Three spin-½ fermions in a triple well, in one dimension

Three spin-½ fermions (ħ = m = 1) move in the continuum on the whole line, in the potential v(x) = −5.5 exp(−(x + 2.25)²) − 5.5 exp(−(x + 0.25)²) − 5.5 exp(−(x − 2.25)²). They have the Gaussian repulsion w(r) = exp(−4r²). E is the lowest doublet, and E′ the lowest quartet.

Bounds, including those on v and orbital energies, are rounded outwards (lower ones down, upper ones up). Gaps come from the printed numbers.

Cutting the line at ±6 with Neumann conditions can only lower E, and v ≥ −0.001 outside. With one, two or three particles out there, their repulsion dropped and the rest bounded as below, the energy is at least −9.061 − 0.001 = −9.062, −4.636 − 2 × 0.001 = −4.638 or −3 × 0.001 = −0.003. So a lower bound for |x| < 6 holds on the whole line, up to −9.062.

Inside the cuts, orbitals 1 to 4 have energies of at least −4.636, −4.140, −4.034, −2.475. Dropping w gives E ≥ −2 × 4.636 − 4.140 = −13.412.

A preliminary trial state gives E ≤ −13.15. Bazley's inequality w ≥ P[P(w + c)⁻¹P]⁻¹P − c holds for any projection P and shift c > 0. If P keeps the orbital products with energy under the cutoff −13.15 + 3c, all others stay at or above −13.15, and a finite matrix gives the bound. Projected singly, the pairs in the orbitals (1,1,2), even or odd under exchange, would trade means for harmonic means:
pair | number | ⟨w⟩ | 1/⟨1/(w + 0.1)⟩ − 0.1
(1,1) even | 1 | 0.261 | 0.065
(1,2) odd | 1.5 | 0.101 − 0.092 ≈ 0.009 | 0.003
(1,2) even | 0.5 | 0.101 + 0.092 ≈ 0.193 | 0.038
First order is about −13.412 + 0.261 + 1.5 × 0.009 + 0.5 × 0.193 ≈ −13.041. The cutoff −12.85 keeps three doublets and gives −13.320. The best trial state's main configurations in the first eight orbitals have these uncertified weights.
orbitals | energy | in that matrix's lowest state | in the best trial state
(1,1,2) | −2 × 4.636 − 4.140 = −13.412 | 0.8997 | 0.7122
(1,1,3) | −2 × 4.636 − 4.034 = −13.306 | 0.1002 | 0.2543
(2,3,3) | −4.140 − 2 × 4.034 = −12.208 | left out | 0.0152
(2,2,3) | −2 × 4.140 − 4.034 = −12.314 | left out | 0.0137
(1,2,3) | −4.636 − 4.140 − 4.034 = −12.810 | left out | 0.0015
(1,2,4) | −4.636 − 4.140 − 2.475 = −11.251 | left out | 0.0009
(1,3,4) | −4.636 − 4.034 − 2.475 = −11.145 | left out | 0.0005
all others | – | 0.0001 | 0.0017

Rayleigh–Ritz with walls at ±6 gives upper bounds, and gaps are relative to w's effect, 0.255.
c | cutoff | Neumann states | lower | upper | gap | time
0.1 | −12.85 | 3 | −13.32 | −13.10 | 86% | 50 ms
0.5 | −11.65 | 9 | −13.213 | −13.145 | 27% | 50 ms
1 | −10.15 | 23 | −13.187 | −13.149 | 15% | 60 ms
2 | −7.15 | 99 | −13.167 | −13.154 | 5.1% | 90 ms
3 | −4.15 | 260 | −13.1607 | −13.1560 | 1.8% | 0.13 s
5 | 1.85 | 893 | −13.1580 | −13.1568 | 0.47% | 0.85 s
So −13.1580 ≤ E ≤ −13.1568. Removing particles in turn (the least spin is lowest, by Lieb–Mattis) leaves two particles in [−9.06066, −9.06063], costing 4.09614 to 4.09737, then one particle in [−4.63549, −4.63548], costing 4.42514 to 4.42518.

The same method encloses the other state.
state | bound without w (inside the cuts) | main orbitals and weight | lower | upper | minus E
lowest quartet | −12.810 | (1,2,3), over 99% | −12.78787 | −12.78772 | [0.36893, 0.37028]

Other repulsions give:
w | E | E′ − E
0.1 exp(−4r²) | [−13.37502, −13.37490] | [0.56889, 0.56903]
0.25 exp(−4r²) | [−13.32827, −13.32770] | [0.52483, 0.52544]
0.5 exp(−4r²) | [−13.2628, −13.2610] | [0.46322, 0.46514]
1.5 exp(−4r²) | [−13.0829, −13.0755] | [0.29664, 0.30479]